H₅⁴⁺ as a twisted bow tie: a lower bound from the local energy of a combination of Slater functions

An electron moves around these fixed nuclei, with positions (x, y, z) in bohr:
  1: charge 1 at (0, 0, 0)
  2: charge 1 at (0.56, 0, 1.22)
  3: charge 1 at (−0.56, 0, 1.22)
  4: charge 1 at (0, 0.56, −1.22)
  5: charge 1 at (0, −0.56, −1.22)
E is the ground-state energy. In atomic units, without the constant repulsion between the nuclei, H = −∇²/2 + V, where V is the sum over the nuclei of −(charge)/(distance from the nucleus). Write Δ for ∇².
A variational calculation with many Gaussians gives E ≈ −3.3901 (computed). The task is to prove a lower bound without a basis set.

Terms that are alike share a coefficient, and are written as sums:
  Σ is over all the nuclei
  Σ_A is over nucleus 1
  Σ_B is over nuclei 2, 3, 4 and 5
  Σ_K is over the pairs (2, 3) and (4, 5), 1.1 apart
  Σ_L is over the pairs (1, 2), (1, 3), (1, 4) and (1, 5), 1.3 apart
  Σ_T is over the triples (1, 2, 3) and (1, 4, 5)
Inside a sum, a, b and d are the electron's distances from the first, second and third nucleus. So |∇a| = 1 and Δa = 2/a, and c = ∇a·∇b is the cosine of the angle between the directions to the two nuclei. Also r² = x² + y² + z².

For a positive function P, which may have cusps but no kink across a surface, the local energy of φ = P is
  W = Hφ/φ = V − ΔP/(2P).
For any state ψ, integration by parts gives ⟨ψ|H − W|ψ⟩ = ∫|∇ψ − ψ∇φ/φ|²/2 ≥ 0, so E ≥ inf W (Barta's inequality). If P is a linear combination of fixed functions, W ≥ a given bound is one linear constraint on the coefficients for each point, so the best bound comes from linear programs, and needs no integrals. Only a few constraints are active. Adding a multiple of f to P changes W at the rate ((V − W)f − Δf/2)/P. The sum of these rates, weighted by the active constraints' Lagrange multipliers, is the rate at which the best bound starts to change, so it gives the coefficient's sign. The exception is an f that outgrows P far away, as a negative coefficient would then make P negative. Limits are for ε → 0⁺. Where W diverges, the constraint is that its leading coefficient is not negative, and the rates are those of that coefficient. The rates use the printed coefficients. Multipliers and optimized values are only computed. The multipliers add up to 1, apart from those where W diverges, and negligible ones are left out. “Proved” means that P > 0 and W ≥ the bound were verified for all configurations by interval arithmetic on boxes, with 1/r as a coordinate far away, and with each pole bounded through its coefficient. Proved bounds are rounded down, and the gaps and their percentages come from the bounds and E as printed.

Far away, W tends to −k²/2 if P falls off as exp(−kr), so the bound can only approach E if k ≤ √(−2E) ≈ 2.60. Start with equal orbitals on all the nuclei, P = Σ(exp(−2.3a)). At a nucleus, W has a pole with coefficient 2.3/P minus the charge. For one nucleus of each kind:
  nucleus 1: P ≈ 1.182, coefficient 0.946
  nucleus 2: P ≈ 1.127, coefficient 1.041
No pole is negative, and E ≥ −4.65 is proved, which leaves a gap of 1.3 to the computed E. W is lowest at (0, 0, 0.7), 0.70 from nucleus 1, which is constraint (1).

Each new term comes from a scan of simple ones, with exponents and constants sized from the variational calculation. Every candidate in turn is added, with all the coefficients roughly optimized, and is set aside if that fails or makes them very large. One of the rest is picked by how close its bound comes to the computed E, with a penalty for a long formula. The other candidates shown are sampled afterwards, favouring those that gain, but leaving out any that beat it or nearly tie. Pairs of the candidates shown are tried too, though some may be skipped. A pair is kept only if it looks clearly better than those tried that include the term picked and have no tiny coefficient. The search also tries dropping a term that it added earlier. These tries are reported only when they are adopted.

Round 1. About 70 candidates are tried for a term βf, including these:
  f = Σ_A(a² exp(−2.3a)), Δf = Σ_A((6 − 13.8a + 5.29a²) exp(−2.3a)). It outgrows P far away, so β ≥ 0.
  f = Σ_L((b² − a²) exp(−4b)), Δf = Σ_L((8a²/b − 24b − 16a² + 16ac + 16b²) exp(−4b)).
  f = Σ_L(exp(−2a − 2b)), Δf = Σ_L((−4/a − 4/b + 8 + 8c) exp(−2a − 2b)).
  f = Σ_L(exp(−1.15a − 1.15b)), Δf = Σ_L((−2.3/a − 2.3/b + 2.645(1 + c)) exp(−1.15a − 1.15b)).
  f = Σ_L((b − a) exp(−2.3b)), Δf = Σ_L((−2/a + 2/b − 4.6(b − a)/b + 4.6(c − 1) + 5.29(b − a)) exp(−2.3b)).
  f = Σ_L(b² exp(−2.3a)), Δf = Σ_L((6 − 4.6b²/a + 5.29b² − 9.2bc) exp(−2.3a)). It outgrows P far away, so β ≥ 0.
  f = Σ_K((a + b)² exp(−1.15a − 1.15b)), Δf = Σ_K((4(a + b)/a − 2.3(a + b)²/a + 4(a + b)/b − 2.3(a + b)²/b + 4(1 + c) − 9.2(1 + c)(a + b) + 2.645(1 + c)(a + b)²) exp(−1.15a − 1.15b)). It outgrows P far away, so β ≥ 0.
With all the coefficients optimized again:
  f | rate at (1) | best β | bound
  Σ_A(a² exp(−2.3a)) | 0.12 | 0.79 | −4.59
  Σ_L((b² − a²) exp(−4b)) | 1.6 | 0.22 | −4.36
  Σ_L(exp(−2a − 2b)) | 0.65 | 0.60 | −4.41
  Σ_L(exp(−1.15a − 1.15b)) | 1.4 | 2.1 | −3.89
  Σ_L((b − a) exp(−2.3b)) | 2.4 | 0.43 | −4.00
  Σ_L(b² exp(−2.3a)) | 1.1 | 0.16 | −4.58
  Σ_K((a + b)² exp(−1.15a − 1.15b)) | −0.11 | no gain (meaning under about 1% of what is left to gain)
Keep Σ_L(exp(−1.15a − 1.15b)), so that P = Σ(exp(−2.3a)) + β Σ_L(exp(−1.15a − 1.15b)).
With β = 2, E ≥ −3.9 is proved, which leaves a gap of 0.51.
At the optimum, the active constraint is:
  (1) (0, 0, −1.3), 0.57 from nuclei 4 and 5: multiplier 1

Round 2. About 70 candidates are tried for a term γf, including these:
  f = Σ_K(exp(−1.15a − 1.15b)), Δf = Σ_K((−2.3/a − 2.3/b + 2.645(1 + c)) exp(−1.15a − 1.15b)).
  f = Σ_A(a² exp(−2.3a)). It outgrows P far away, so γ ≥ 0.
  f = Σ_T(abd exp(−0.77a − 0.77b − 0.77d)).
  f = Σ_B(a exp(−4a)), Δf = Σ_B((2/a − 16 + 16a) exp(−4a)).
  f = Σ_K((a − b)² exp(−1.15a − 1.15b)), Δf = Σ_K((4(a − b)/a − 2.3(a − b)²/a − 4(a − b)/b − 2.3(a − b)²/b + 4(1 − c) + 2.645(1 + c)(a − b)²) exp(−1.15a − 1.15b)).
With all the coefficients optimized again:
  f | rate at (1) | best γ | bound
  Σ_K(exp(−1.15a − 1.15b)) | 0.68 | 2.5 | −3.68
  Σ_A(a² exp(−2.3a)) | −0.023 | no gain
  Σ_T(abd exp(−0.77a − 0.77b − 0.77d)) | −0.12 | no gain
  Σ_B(a exp(−4a)) | 0.19 | 0.98 | −3.79
  Σ_K((a − b)² exp(−1.15a − 1.15b)) | −0.96 | −0.76 | −3.69
Keep Σ_K(exp(−1.15a − 1.15b)), so that P = Σ(exp(−2.3a)) + β Σ_L(exp(−1.15a − 1.15b)) + γ Σ_K(exp(−1.15a − 1.15b)).
With γ = 3 and β = 18, E ≥ −3.69 is proved, which leaves a gap of 0.30.
At the optimum, the active constraints are:
  (1) (0, 1.1, 0.2), 1.1 from nucleus 1: multiplier 0.89
  (2) (0.5, 0, 1.6), 0.38 from nucleus 2: multiplier 0.11

Round 3. About 70 candidates are tried for a term δf, including these:
  f = Σ_K((a + b) exp(−1.15a − 1.15b)), Δf = Σ_K((2/a − 2.3(a + b)/a + 2/b − 2.3(a + b)/b − 4.6(1 + c) + 2.645(1 + c)(a + b)) exp(−1.15a − 1.15b)). It outgrows P far away, so δ ≥ 0.
  f = Σ_L((a + b) exp(−1.15a − 1.15b)), Δf = Σ_L((2/a − 2.3(a + b)/a + 2/b − 2.3(a + b)/b − 4.6(1 + c) + 2.645(1 + c)(a + b)) exp(−1.15a − 1.15b)). It outgrows P far away, so δ ≥ 0.
  f = Σ_T((a + b + d) exp(−0.77a − 0.77b − 0.77d)).
  f = Σ_K(exp(−2.3b)/(3 + a) + exp(−2.3a)/(3 + b)), Δf = Σ_K((−4.6/(a(3 + b)) + 5.29/(3 + b) − 2/(b(3 + b)²) + 4.6c/(3 + b)² + 2/(3 + b)³) exp(−2.3a) + (−4.6/(b(3 + a)) + 5.29/(3 + a) − 2/(a(3 + a)²) + 4.6c/(3 + a)² + 2/(3 + a)³) exp(−2.3b)).
  f = Σ_B(a exp(−6a)), Δf = Σ_B((2/a − 24 + 36a) exp(−6a)).
With all the coefficients optimized again:
  f | rates at (1), (2) | weighted sum | best δ | bound
  Σ_K((a + b) exp(−1.15a − 1.15b)) | 0.012, 0.058 | 0.017 | 1.4 | −3.673
  Σ_L((a + b) exp(−1.15a − 1.15b)) | 0.11, −0.012 | 0.097 | 2.1 | −3.486
  Σ_T((a + b + d) exp(−0.77a − 0.77b − 0.77d)) | 0.059, 0.019 | 0.055 | 2.9 | −3.560
  Σ_K(exp(−2.3b)/(3 + a) + exp(−2.3a)/(3 + b)) | −0.0064, 0.056 | 0.00046 | no gain
  Σ_B(a exp(−6a)) | −0.0013, 0.053 | 0.0047 | no gain
Keep Σ_L((a + b) exp(−1.15a − 1.15b)), so that P = Σ(exp(−2.3a)) + β Σ_L(exp(−1.15a − 1.15b)) + γ Σ_K(exp(−1.15a − 1.15b)) + δ Σ_L((a + b) exp(−1.15a − 1.15b)).
With δ = 2.1, γ = 2.5 and β = 7, E ≥ −3.487 is proved, which leaves a gap of 0.097.
At the optimum, the active constraints are:
  (1) (0.5, 0, −0.1), 0.51 from nucleus 1: multiplier 0.79
  (2) (0.2, 0.4, −1.2), 0.26 from nucleus 4: multiplier 0.12
  (3) (0.1, 0, −1.1), 0.58 from nuclei 4 and 5: multiplier 0.09

Round 4. So far k = 2.3. Try other values in P = Σ(exp(−ka)) + β Σ_L(exp(−0.5ka − 0.5kb)) + γ Σ_K(exp(−0.5ka − 0.5kb)) + δ Σ_L((a + b) exp(−0.5ka − 0.5kb)), optimizing the coefficients for each:
  k = 1.8: −3.718
  k = 2: −3.548
  k = 2.2: −3.511
  k = 2.3: −3.486
  k = 2.4: −3.461
  k = 2.6: set aside (meaning that the optimization failed, or made a coefficient far larger)
Keep k = 2.4, so that P = Σ(exp(−2.4a)) + β Σ_L(exp(−1.2a − 1.2b)) + γ Σ_K(exp(−1.2a − 1.2b)) + δ Σ_L((a + b) exp(−1.2a − 1.2b)).
With δ = 3, γ = 2.7 and β = 7, E ≥ −3.462 is proved, which leaves a gap of 0.072.
At the optimum, the active constraints are:
  (1) (0.6, 0, −0.1), 0.61 from nucleus 1: multiplier 0.74
  (2) (0.23, 0.4, −1.07), 0.32 from nucleus 4: multiplier 0.26

Round 5. About 70 candidates are tried for a term ηf, including these:
  f = Σ_L(exp(−1.92a − 0.48b)), Δf = Σ_L((−3.84/a − 0.96/b + 0.2304(17 + 8c)) exp(−1.92a − 0.48b)).
  f = Σ_K((a + b) exp(−1.2a − 1.2b)), Δf = Σ_K((2/a − 2.4(a + b)/a + 2/b − 2.4(a + b)/b − 4.8(1 + c) + 2.88(1 + c)(a + b)) exp(−1.2a − 1.2b)).
  f = exp(−2.4√(1 + r²)), Δf = (5.76r²/(1 + r²) + 2.4r²/((1 + r²)√(1 + r²)) − 7.2/√(1 + r²)) exp(−2.4√(1 + r²)).
  f = Σ_K((a + b)² exp(−1.2a − 1.2b)), Δf = Σ_K((4(a + b)/a − 2.4(a + b)²/a + 4(a + b)/b − 2.4(a + b)²/b + 4(1 + c) − 9.6(1 + c)(a + b) + 2.88(1 + c)(a + b)²) exp(−1.2a − 1.2b)). It outgrows P far away, so η ≥ 0.
With all the coefficients optimized again:
  f | rates at (1), (2) | weighted sum | best η | bound
  Σ_L(exp(−1.92a − 0.48b)) | 0.030, −0.099 | −0.0035 | no gain
  Σ_K((a + b) exp(−1.2a − 1.2b)) | −0.029, −0.027 | −0.028 | −0.74 | −3.447
  exp(−2.4√(1 + r²)) | 0.013, −0.012 | 0.0065 | 4.5 | −3.441
  Σ_K((a + b)² exp(−1.2a − 1.2b)) | −0.030, −0.27 | −0.092 | no gain
Keep exp(−2.4√(1 + r²)), so that P = Σ(exp(−2.4a)) + β Σ_L(exp(−1.2a − 1.2b)) + γ Σ_K(exp(−1.2a − 1.2b)) + δ Σ_L((a + b) exp(−1.2a − 1.2b)) + η exp(−2.4√(1 + r²)).
With η = 5, δ = 2.46, γ = 3.7 and β = 6.4, E ≥ −3.442 is proved, which leaves a gap of 0.052.
At the optimum, the active constraints are:
  (1) (0.3, 0.6, −1), 0.37 from nucleus 4: multiplier 0.47
  (2) (0.7, 0, −0.1), 0.71 from nucleus 1: multiplier 0.35
  (3) (0.5, 0, −0.9), 0.82 from nuclei 4 and 5: multiplier 0.18

Round 6. About 70 candidates are tried for a term ζf, including these:
  f = Σ_L((b² − a²) exp(−6b)), Δf = Σ_L((12a²/b − 36b − 36a² + 24ac + 36b²) exp(−6b)).
  f = Σ_K(b exp(−2.4a) + a exp(−2.4b)), Δf = Σ_K((2/b − 4.8b/a + 5.76b − 4.8c) exp(−2.4a) + (2/a − 4.8a/b + 5.76a − 4.8c) exp(−2.4b)).
  f = Σ_K((a + b)² exp(−1.2a − 1.2b)). It outgrows P far away, so ζ ≥ 0.
  f = Σ_K(ab exp(−3a − 3b)), Δf = Σ_K((2a/b + 2b/a − 6a(2 + c) − 6b(2 + c) + 2c + 18ab(1 + c)) exp(−3a − 3b)).
  f = Σ_T(exp(−0.8a − 0.8b − 0.8d)).
  f = Σ_K(exp(−3a − 3b)), Δf = Σ_K((−6/a − 6/b + 18 + 18c) exp(−3a − 3b)).
With all the coefficients optimized again:
  f | rates at (1), (2), (3) | weighted sum | best ζ | bound
  Σ_L((b² − a²) exp(−6b)) | 0.35, −0.0012, 0.055 | 0.17 | 0.024 | −3.438
  Σ_K(b exp(−2.4a) + a exp(−2.4b)) | 0.20, −0.050, −0.13 | 0.053 | 0.038 | −3.440
  Σ_K((a + b)² exp(−1.2a − 1.2b)) | −0.12, −0.0069, −0.038 | −0.066 | no gain
  Σ_K(ab exp(−3a − 3b)) | 0.0021, −0.00086, 0.0020 | 0.0010 | 6.8 | −3.436
  Σ_T(exp(−0.8a − 0.8b − 0.8d)) | 0.0049, −0.011, 0.021 | 0.0022 | 3.2 | −3.439
  Σ_K(exp(−3a − 3b)) | −0.0086, −0.00076, −0.0056 | −0.0053 | −1.7 | −3.433
Keep Σ_K(exp(−3a − 3b)), so that P = Σ(exp(−2.4a)) + β Σ_L(exp(−1.2a − 1.2b)) + γ Σ_K(exp(−1.2a − 1.2b)) + δ Σ_L((a + b) exp(−1.2a − 1.2b)) + η exp(−2.4√(1 + r²)) + ζ Σ_K(exp(−3a − 3b)).
With ζ = −1.7, η = 6, δ = 2.5, γ = 3.8 and β = 6.75, E ≥ −3.434 is proved, which leaves a gap of 0.044.
At the optimum, the active constraints are:
  (1) (0.8, 0, −0.2), 0.82 from nucleus 1: multiplier 0.53
  (2) (0.4, 0.6, −1), 0.46 from nucleus 4: multiplier 0.23
  (3) (0.5, 0, −0.9), 0.82 from nuclei 4 and 5: multiplier 0.12
  (4) (0, 0, 1), 0.60 from nuclei 2 and 3: multiplier 0.09
  (5) (0, 0.07, 0), 0.070 from nucleus 1: multiplier 0.03

Round 7. About 70 candidates are tried for a term κf, including these:
  f = Σ_L(exp(−2.4a)/(3 + b)), Δf = Σ_L((−4.8/(a(3 + b)) + 5.76/(3 + b) − 2/(b(3 + b)²) + 4.8c/(3 + b)² + 2/(3 + b)³) exp(−2.4a)).
  f = Σ_B(a² exp(−6a)), Δf = Σ_B((6 − 36a + 36a²) exp(−6a)).
  f = Σ_K((a + b) exp(−1.2a − 1.2b)).
  f = Σ_K((a − b)² exp(−1.2a − 1.2b)), Δf = Σ_K((4(a − b)/a − 2.4(a − b)²/a − 4(a − b)/b − 2.4(a − b)²/b + 4(1 − c) + 2.88(1 + c)(a − b)²) exp(−1.2a − 1.2b)).
  f = Σ_B(exp(−6a)), Δf = Σ_B((36 − 12/a) exp(−6a)).
  f = Σ_L((a + b)² exp(−1.2a − 1.2b)), Δf = Σ_L((4(a + b)/a − 2.4(a + b)²/a + 4(a + b)/b − 2.4(a + b)²/b + 4(1 + c) − 9.6(1 + c)(a + b) + 2.88(1 + c)(a + b)²) exp(−1.2a − 1.2b)). It outgrows P far away, so κ ≥ 0.
  f = Σ_B(exp(−4a)), Δf = Σ_B((16 − 8/a) exp(−4a)).
With all the coefficients optimized again:
  f | rates at (1), (2), (3), (4), (5) | weighted sum | best κ | bound
  Σ_L(exp(−2.4a)/(3 + b)) | −0.017, −0.028, −0.026, −0.032, 1.5 | 0.024 | 0.047 | −3.432
  Σ_B(a² exp(−6a)) | −0.0024, 0.020, −0.0032, 0.0068, −0.0049 | 0.0034 | no gain
  Σ_K((a + b) exp(−1.2a − 1.2b)) | −0.015, 0.027, 0.024, −0.030, −0.31 | −0.011 | −0.87 | −3.426
  Σ_K((a − b)² exp(−1.2a − 1.2b)) | −0.0084, 0.045, −0.064, −0.15, −0.0061 | −0.015 | −0.072 | −3.432
  Σ_B(exp(−6a)) | −0.0023, −0.11, −0.041, −0.099, −0.0037 | −0.040 | −0.036 | −3.431
  Σ_L((a + b)² exp(−1.2a − 1.2b)) | 0.20, −0.17, −0.050, −0.29, −2.5 | −0.040 | no gain
  Σ_B(exp(−4a)) | −0.016, −0.033, −0.073, −0.11, −0.037 | −0.036 | −0.083 | −3.431
Keep Σ_K((a + b) exp(−1.2a − 1.2b)), so that P = Σ(exp(−2.4a)) + β Σ_L(exp(−1.2a − 1.2b)) + γ Σ_K(exp(−1.2a − 1.2b)) + δ Σ_L((a + b) exp(−1.2a − 1.2b)) + η exp(−2.4√(1 + r²)) + ζ Σ_K(exp(−3a − 3b)) + κ Σ_K((a + b) exp(−1.2a − 1.2b)).
With κ = −0.87, ζ = −4, η = 3.8, δ = 2.8, γ = 4.55 and β = 6.1, E ≥ −3.427 is proved, which leaves a gap of 0.037.

So far, P = Σ(exp(−2.4a)) + 6.1 Σ_L(exp(−1.2a − 1.2b)) + 4.55 Σ_K(exp(−1.2a − 1.2b)) + 2.8 Σ_L((a + b) exp(−1.2a − 1.2b)) + 3.8 exp(−2.4√(1 + r²)) − 4 Σ_K(exp(−3a − 3b)) − 0.87 Σ_K((a + b) exp(−1.2a − 1.2b))
gives E ≥ −3.427. The gap is 1.1% of the binding energy, −E.

The search went further. Those steps are left out, as each gained little or was not proved, but they did lead to a better bound. The best one proved is E ≥ −3.423, which leaves a gap of 0.033, and comes from
  P = Σ(exp(−2.4a)) + 5.9 Σ_L(exp(−1.2a − 1.2b)) + 4.43 Σ_K(exp(−1.2a − 1.2b)) + 2.82 Σ_L((a + b) exp(−1.2a − 1.2b)) + 3.7 exp(−2.4√(1 + r²)) − 4 Σ_K(exp(−3a − 3b)) − 0.88 Σ_K((a + b) exp(−1.2a − 1.2b)) + 0.03 Σ_L((b² − a²) exp(−4b)).